Ising model on the spinel cation lattice, with J₁, J₂, J₃ and J₅

The infinite spinel cation lattice has sites (1,1,−3), (3,−1,−1) of type A and (0,0,0), (2,2,0), (2,0,2), (0,2,2) of type B, repeated with periods (4,4,0), (4,0,4) and (0,4,4), with metric R² = x² + y² + z². Each site has a spin σ = ±1, and H = Σ J σᵢσⱼ, counting each pair once, with couplings labelled by symmetry class.

class | R² | example | pairs per site
1 | 8 | (0,0,0) to (2,2,0), B–B | 2
2 | 11 | (−3,1,1) to (0,0,0), A–B | 4
3 | 12 | (−1,3,−1) to (−3,1,1), A–A | 2/3
5 | 27 | (5,1,1) to (0,0,0), A–B | 4

Bound the ground-state energy per site, E₀, for (J₁, J₂, J₃, J₅) = (4, 1, −1, 1), (4, −2, 1, −1), (4, −2, 3, −1), (6, −1, 4, −2) and (4, −2, 1, 2).

With spatial averages C = ⟨σᵢσⱼ⟩, the energy per site is E = 2J₁C₁ + 4J₂C₂ + (2/3)J₃C₃ + 4J₅C₅. An inequality that holds in every state of a small cluster can be averaged over all the cluster's symmetry images. That makes it a linear constraint on these moments in any configuration, periodic or not. Below, a, b, c, … are the values on a cluster's sites, in order, and brackets give the classes of their pairs. Each step adds a constraint that the last optimum violates, and minimizes E again. The steps were picked from a wider search, with the final certificate known.

For (4, 1, −1, 1), E = 8C₁ + 4C₂ − (2/3)C₃ + 4C₅. Term by term, E ≥ −50/3 at the moments (C₁, C₂, C₃, C₅) = (−1, −1, 1, −1).
On the equilateral triangle a (0,0,0), b (2,2,0), c (2,0,2) [all pairs in class 1], ⟨(a+b+c)²⟩ = 3 + 6C₁ ≥ 1, as the sum is odd, so L₁ = 1 + 3C₁ ≥ 0. It was −2 at the last optimum; now linear programming gives E ≥ −34/3 at (−1/3, −1, 1, −1).
On the triangle a (0,0,0), b (5,1,1), c (0,2,2) [ac in class 1; ab, bc in 5], (a+b+c)² ≥ 1 gives L₂ = 1 + C₁ + 2C₅ ≥ 0. It was −4/3; now E ≥ −26/3 at (−1/3, −1, 1, −1/3).
On (0,0,0), (−3,1,1), (0,2,2) [ac in 1; ab, bc in 2], (a+b+c)² ≥ 1 gives L₃ = 1 + C₁ + 2C₂ ≥ 0. It was −4/3; now E ≥ −6 at (−1/3, −1/3, 1, −1/3).
On a (0,0,0), b (2,2,0), c (−3,1,1), d (2,0,2), e (0,2,2) [ab, ad, ae, bd, be, de in 1; ac, ce in 2; bc, cd in 5], ⟨(a+b+c+d+e)²⟩ = 5 + 12C₁ + 4C₂ + 4C₅ ≥ 1, so L₄ = 1 + 3C₁ + C₂ + C₅ ≥ 0. It was −2/3; now E ≥ −14/3 at (0, −1/2, 1, −1/2).
The certificate is E + 14/3 = L₂ + L₃ + 2L₄ + (2/3)(1 − C₃), in which no term is negative. From above, a search of periodic cells suggests σ = −1 only where x + y + z ≡ 4 mod 8 (6-site cell). Per cell 6 of 12, 18 of 24, 0 of 4 and 18 of 24 pairs are antiparallel, which matches the optimum, so E₀ = −14/3.
Relative to the ordering energy (a uniformly random configuration’s energy minus this one’s), 14/3, the gap went 257%, 143%, 86%, 29%, 0, and dropping one constraint reopens it to 17% (L₂), 17% (L₃) or 29% (L₄). For general couplings the multipliers are (J₂ + 5J₅ − J₁)/2 on L₂, (5J₂ + J₅ − J₁)/2 on L₃, J₁ − J₂ − J₅ on L₄ and −2J₃/3 on (1 − C₃). Varying J₅ alone, the proof holds for 3/5 ≤ J₅ ≤ 3. Above 3 the structure is beaten by σ = +1 on type A and σ = −1 on type B, with moments (1, −1, 1, −1).

For (4, −2, 1, −1), E = 8C₁ − 8C₂ + (2/3)C₃ − 4C₅. With L₁ to L₄, E ≥ −46/3 at (−1/3, 1, −1, 1).
On the sites of L₃, (a−b+c)² ≥ 1 gives L₅ = 1 + C₁ − 2C₂ ≥ 0. It was −4/3; now E ≥ −10 at (−1/3, 1/3, −1, 1).
On the sites of L₂, (a−b+c)² ≥ 1 gives L₆ = 1 + C₁ − 2C₅ ≥ 0. It was −4/3; now E ≥ −22/3 at (−1/3, 1/3, −1, 1/3).
On (3,−1,−1), (0,0,0), (5,1,1) [ab in 2; ac in 3; bc in 5], (a−b+c)² ≥ 1 gives L₇ = 1 − C₂ + C₃ − C₅ ≥ 0. It was −2/3; now E ≥ −62/9 at (−1/3, 1/3, −1/3, 1/3).
On the sites of L₄, ⟨(a+b−c+d+e)²⟩ = 5 + 12C₁ − 4C₂ − 4C₅ ≥ 1, so L₈ = 1 + 3C₁ − C₂ − C₅ ≥ 0. It was −2/3; now E ≥ −6 at (0, 1/2, 0, 1/2).
On a (3,−1,−1), b (0,0,0), c (2,2,0), d (1,−3,1), e (2,0,2) [bc, be, ce in 1; ab, ac, ae, bd, de in 2; ad in 3; cd in 5], ⟨(b+c+e−a−d)²⟩ = 5 + 6C₁ − 10C₂ + 2C₃ − 2C₅ ≥ 1, so L₉ = 2 + 3C₁ − 5C₂ + C₃ − C₅ ≥ 0. It was −1; now E ≥ −16/3 at (0, 1/2, 1, 1/2).
The certificate is E + 16/3 = (11/6)L₅ + (7/6)L₆ + L₈ + (2/3)L₉. Take σ = +1 only where x + y − z ≡ 4 mod 8 (6-site cell). Per cell 6 of 12, 6 of 24, 0 of 4 and 6 of 24 pairs are antiparallel, which matches the optimum, so E₀ = −16/3.
Relative to the ordering energy, 16/3, the gap went 188%, 88%, 38%, 29%, 13%, 0, and dropping one constraint reopens it to 13% (L₆), 13% (L₈) or 13% (L₉). Dropping just L₅ costs nothing. As C₂ = 1/2 − (5/8)L₅ − (1/8)L₆ + (1/4)L₈, any configuration within ε of E₀ has 1/2 − (15/44)ε ≤ C₂ ≤ 1/2 + (1/4)ε.

For (4, −2, 3, −1), E = 8C₁ − 8C₂ + 2C₃ − 4C₅. With L₁ to L₉, E ≥ −34/7 at (−1/7, 1/7, −3/7, 3/7).
On (3,−1,−1), (0,0,0), (3,3,3) [ab in 2; bc in a further class 5′, with R² = 27; ac in a further class 6, with R² = 32], (b+c−a)² ≥ 1 gives 1 − C₂ + C₅′ − C₆ ≥ 0. On a (0,0,0), b (2,2,0), c (1,−3,1), d (−3,1,1), e (2,0,2), f (0,2,2), g (−1,−1,3) [ab, ae, af, be, bf, ef in 1; ac, ad, ag, ce, df, eg, fg in 2; cg, dg in 3; bc, bd, cf, de in 5; bg in 5′; cd in 6], ⟨(a+b−c−d+e+f−g)²⟩ = 7 + 12C₁ − 14C₂ + 4C₃ − 8C₅ − 2C₅′ + 2C₆ ≥ 1, so 3 + 6C₁ − 7C₂ + 2C₃ − 4C₅ − C₅′ + C₆ ≥ 0. Adding these two cancels C₅′ and C₆ and leaves 4 + 6C₁ − 8C₂ + 2C₃ − 4C₅ ≥ 0, or L₁₀ = 2 + 3C₁ − 4C₂ + C₃ − 2C₅ ≥ 0. It was −2/7; now E ≥ −14/3 at (−1/3, 0, −1, 0).
The certificate is E + 14/3 = (2/3)L₇ + (4/3)L₈ + (2/3)L₉ + (2/3)L₁₀. Take σ = −1 only where y ≡ 0, 3 mod 4 (6-site cell). Per cell 8 of 12, 12 of 24, 4 of 4 and 12 of 24 pairs are antiparallel, which matches the optimum, so E₀ = −14/3.
Relative to the ordering energy, 14/3, the gap went 4.1%, 0, and dropping one constraint reopens it to 4.1% (L₁₀). Dropping just L₇, L₈ or L₉ costs nothing. For general couplings the multipliers are (2J₁ + 6J₂ + 4J₃ + 6J₅)/3 on L₇, (4J₁ + 6J₂ + 2J₃ + 6J₅)/3 on L₈, (2J₁ + 2J₃ + 12J₅)/3 on L₉ and (−4J₁ − 6J₂ − 4J₃ − 18J₅)/3 on L₁₀. Varying J₂ alone, the proof holds for −7/3 ≤ J₂ ≤ −5/3. Below −7/3 the structure is beaten by σ = +1 only where x + y − z ≡ 4 mod 8 (6-site cell), with moments (0, 1/2, 1, 1/2).

For (6, −1, 4, −2), E = 12C₁ − 4C₂ + (8/3)C₃ − 8C₅. With L₁ to L₁₀, E ≥ −8 at (−1/3, −1/3, −1, 1/3).
On (−1,3,−1), (0,0,0), (−3,1,1) [ab, bc in 2; ac in 3], (a+b+c)² ≥ 1 gives L₁₁ = 1 + 2C₂ + C₃ ≥ 0. It was −2/3; now E ≥ −15/2 at (−1/4, −1/8, −3/4, 3/8).
On a (1,1,−3), b (0,−2,−2), c (−2,0,−2), d (3,−1,−1), e (−1,3,−1), f (−2,−2,0), g (0,0,0), k (2,2,0), l (1,−3,1), m (−3,1,1), o (2,0,2), p (0,2,2), r (−1,−1,3), add these lines, whose means follow the arrows:
  bc + bf + bg + cf + cg + fg + gk + go + gp + ko + kp + op → 12C₁
  ag + ak + bd + ce + dg + eg + fr + gl + gm + gr + lo + mp → 12C₂
  2(ad + ae + dl + em + lr + mr) → 12C₃
  −(ao + ap + be + br + cd + cr + df + ef + kl + km + lp + mo) → −12C₅
Over 2¹³ states the least sum is −16, so L₁₂ = 4 + 3C₁ + 3C₂ + 3C₃ − 3C₅ ≥ 0. It was −1/2; now E ≥ −22/3 at (−2/9, −1/18, −2/3, 7/18).
The certificate is E + 22/3 = L₆ + (5/3)L₇ + (10/3)L₈ + (1/3)L₁₂. Take σ = −1 only at (0,0,−8), (1,5,−7), (2,0,−6), (0,2,−6), (1,1,−3), (0,−2,−2), (−2,0,−2), (−1,3,−1), (2,0,2), (0,2,2), (3,3,3), (−2,2,4), (−1,3,7), (0,0,8), (2,2,8), (−2,2,12), (0,4,12), (1,1,13), with periods (4,4,0), (4,−4,0), (0,0,24) (36-site cell). Per cell 44 of 72, 76 of 144, 20 of 24 and 44 of 144 pairs are antiparallel, which matches the optimum, so E₀ = −22/3.
Relative to the ordering energy, 22/3, the gap went 9.1%, 2.3%, 0, and dropping one constraint reopens it to 14% (L₆), 1.4% (L₇), 9.1% (L₈) or 2.3% (L₁₂). The simpler choice of σ = −1 only where y ≡ 0, 3 mod 4 (6-site cell) has moments (−1/3, 0, −1, 0), so the certificate's nonzero term is L₆ = 2/3, and it lies 2/3 above the lower bound.

For (4, −2, 1, 2), E = 8C₁ − 8C₂ + (2/3)C₃ + 8C₅. With L₁ to L₁₂, E ≥ −26/3 at (1, 1, −1, −1).
On the sites of L₁₁, (a−b+c)² ≥ 1 gives L₁₃ = 1 − 2C₂ + C₃ ≥ 0. It was −2; now E ≥ −8 at (0, 1/2, 0, −1/2).
On a cluster of 18 sites, optimized weights (not listed), checked on all 2¹⁸ states, give L₁₄ = 67 + 78C₁ − 117C₂ + 13C₃ + 35C₅ ≥ 0. It was −9; now E ≥ −38/5 at (3/5, 4/5, 3/5, −4/5).
On the sites of L₇, (b+c−a)² ≥ 1 gives L₁₅ = 1 − C₂ − C₃ + C₅ ≥ 0. It was −6/5; now E ≥ −8438/1137 at (−121/379, 113/379, 137/379, −129/379).
On a (2,−2,−4), b (4,0,−4), c (5,−3,−3), d (1,1,−3), e (2,−4,−2), f (0,−2,−2), g (6,0,−2), k (4,2,−2), l (3,−1,−1), m (4,−4,0), o (6,−2,0), p (0,0,0), r (2,2,0), s (1,−3,1), t (5,1,1), u (4,−2,2), v (2,0,2), add:
  2(ae + af + bg + bk + ef + gk + mo + mu + ou + pr + pv + rv) + ab + em + fp + go + kr + uv → 30C₁
  −2(al + bl + el + fl + gl + kl + lm + lo + lp + lr + lu + lv) → −24C₂
  −(cl + dl + ls + lt) → −4C₃
  as + bt + cf + ck + cu + de + dg + dv + mt + os + pt + rs → 12C₅
Over 2¹⁷ states the least sum is −22, so L₁₆ = 11 + 15C₁ − 12C₂ − 2C₃ + 6C₅ ≥ 0. It was −50/379; now E ≥ −512/69 at (−7/23, 7/23, 8/23, −8/23).
The certificate is E + 512/69 = (1571/575)L₂ + (38/575)L₁₄ + (102/575)L₁₅ + (13/1725)L₁₆. Take σ = +1 only at (1,1,−11), (0,2,−6), (4,0,−4), (1,1,−3), (0,−2,−2), (4,2,−2), (2,4,−2), (3,−1,−1), (0,0,0), (2,2,0), (−2,6,0), (0,8,0), (1,5,1), (5,9,1), (0,−6,2), (4,−2,2), (−6,0,2), (−2,4,2), (2,8,2), (−5,3,3), (−1,7,3), (−4,0,4), (6,2,4), (0,4,4), (2,6,4), (2,−4,6), (0,−2,6), (6,0,6), (−4,2,6), (3,−1,7), (0,0,8), (2,0,10), with periods (4,4,8), (8,−8,0), (4,12,−8) (72-site cell). Per cell 88 of 144, 112 of 288, 24 of 48 and 200 of 288 pairs are antiparallel, and the moments are (−2/9, 2/9, 0, −7/18), so −512/69 ≤ E₀ ≤ −20/3. The gap, (38/575)·(181/18) + (102/575)·(7/18) + (13/1725)·(8/3) = 52/69, comes from L₁₄ = 181/18, L₁₅ = 7/18 and L₁₆ = 8/3. The search did not close it.
Relative to the ordering energy, 20/3, the gap went 30%, 20%, 14%, 11%, 11%, and dropping one constraint widens it to 55% (L₂), 20% (L₁₄) or 14% (L₁₅). Dropping another loses only 0.015% (L₁₆) of that energy. The simpler choice of σ = −1 only at (0,2,−6), (1,1,−3), (0,−2,−2), (2,4,−2), (3,−1,−1), (2,−6,0), (0,0,0), (−2,6,0), (1,−3,1), (0,−6,2), (4,−2,2), (−6,0,2), (2,0,2), (6,4,2), (3,−5,3), (−5,3,3), (2,−2,4), (0,4,4), (1,1,5), (−2,0,6), (3,−1,7), (0,0,8), (2,2,8), (1,5,9), with periods (4,8,−4), (−4,8,4), (4,0,12) (48-site cell) has moments (−1/4, 7/24, 1/4, −7/24), so the certificate's nonzero terms are L₂ = 1/6, L₁₄ = 77/12, L₁₅ = 1/6 and L₁₆ = 3/2, and it lies (1571/575)·(1/6) + (38/575)·(77/12) + (102/575)·(1/6) + (13/1725)·(3/2) = 127/138 above the lower bound.

The searches whose results were kept took 3 s.